Can H₆⁵⁺ as a triangle with spokes hold together at any size?

Nuclei 1–3 (charge 1) are at height z = 0, 0.6a from the z axis, at azimuths 0°, 120° and 240°; nuclei 4–6 (charge 1) are at height z = 0, 1.6a from the z axis, at azimuths 0°, 120° and 240°. They are held fixed. An electron in ℝ³, at distances r₁, …, r₆ from them, has H = −½Δ − 1/r₁ − … − 1/r₆ in atomic units. Does its ground energy E(a), plus the nuclear repulsion, ever fall below hydrogen's −0.5? If the charges are multiplied by t, below which t* does some size fall under the scaled atom's −0.5t²?

Bounds are rounded outwards (lower ones down, upper ones up), with coefficients of −1/a² rounded up and sizes after "up to" rounded down. The gap comes from the printed bounds.

The point group D₃h makes the sites within {1–3} and {4–6} equivalent. The repulsion is u/a with u = 3/1 + 3/1.04 + 6/1.97 + 3/2.77, which with exact distances is between 10 and 10.1. So H₆⁵⁺ can be bound only where B = a(−0.5 − E) exceeds u.

Large a. For any vector field F, ‖∇ψ + Fψ‖² ≥ 0 shows that E is above the least value of W = potential + ½div F − ½F². Take F radial, of size Z(1 − r²/(0.5a)²), within 0.5a of each nucleus Z, and zero elsewhere. There the other charges Z′, at distances xa, attract by at most Φ/a + Gr/a², with Φ = Σ Z′/x and G = Σ Z′/(x(x − 0.5)). So W ≥ −Z²/2 − Φ/a − Gr/a² + (Z²r²/2 − 2Zr)/(0.5a)². Minimizing over r leaves −Z²/2 − Φ/a − (2 + 0.25G/Z)²/(0.5a²). Outside, W is harmonic, and it jumps up on leaving a sphere, so it is no lower. With exact distances and Φ and G rounded up, E is above the least of these:
site 1: Φ = 1/1 + 2/1.04 + 2/1.97 ≈ 3.94 and G = 1/(1×0.5) + 2/(1.04×0.539) + 2/(1.97×1.47) ≈ 6.26, giving −0.5 − 3.94/a − 25.5/a²;
site 4: Φ = 1/1 + 2/1.97 + 2/2.77 ≈ 2.74 and G = 1/(1×0.5) + 2/(1.97×1.47) + 2/(2.77×2.27) ≈ 3.01, giving −0.5 − 2.74/a − 15.2/a².

Small a. E rises with a (Lieb–Simon) from the united atom's −18, so B ≤ u up to a = 10/17.5 ≥ 0.57. Birman–Schwinger floors carry that on. They keep 3 shells of Sturmians a site, and overstate the attraction by giving all later shells the next one's strength, 1/4:
E(0.57) ≥ −6.47 covers a ≤ 10/5.97, so up to 1.6.
E(1.6) ≥ −3.37 covers a ≤ 10/2.87, so up to 3.4.
E(3.4) ≥ −2.56 covers a ≤ 10/2.06, so up to 4.8.
From 4.8 on, the large-a formula gives B ≤ 9.3 ≤ 10. So no size of this H₆⁵⁺ is bound. With 1 and 2 shells the steps only get to 1.7 and 3.2. It takes 3 steps with 3 shells (40 ms) and 3 steps with 4 shells (30 ms).

Charges times t, at size a/t, have t² times the energy and t³ times the repulsion, so t* = sup B/u. (Below it the cluster beats one atom and bare nuclei, though it may still break up in other ways.) The floors below use 17 shells, or where starred Neumann bracketing with a sphere around each nucleus. Between rows E rises, and a²E lies above its chord, being a minimum of functions linear in a. That gives a ceiling on B throughout the stretch from the row before. The last column, from Gaussians, is uncertified.
a | E ≥ | B ≤ | B ≤, throughout | B ≈
0.5 | −6.951 | 3.23 | 3.48 | 3.23
1 | −4.405 | 3.91 | 3.91 | 3.90
1.5 | −3.287 | 4.19 | 4.19 | 4.18
2 | −2.648 | 4.30 | 4.30 | 4.29
2.5 | −2.234 | 4.34 | 4.34 | 4.33
3 | −1.943 | 4.33 | 4.35 | 4.32
4 | −1.564 | 4.26 | 4.34 | 4.24
5 | −1.335 | 4.18 | 4.26 | 4.14
6 | −1.188 | 4.13 | 4.18 | 4.05
8 | −1.022 | 4.18 | 4.23 | 3.97
10 | −0.9363 | 4.37 | 4.37 | 3.95
12 | −0.8885 | 4.67 | 4.67 | 3.94
15 | −0.8505 | 5.26 | 5.26 | 3.94
20 | −0.7586* | 5.18 | 5.40 | 3.94
Beyond 20, the large-a formula gives B ≤ 5.22. At a = 2.5 a Sturmian trial function has E ≤ −2.229, so B reaches 4.32. The ceiling 5.4 comes from 15 ≤ a ≤ 20, where B is really about 3.94, so most of the slack there is in the floors. So 4.32/10.1 ≤ t* ≤ 5.4/10, or t* is in [0.427, 0.540], a gap of 26% of the lower end.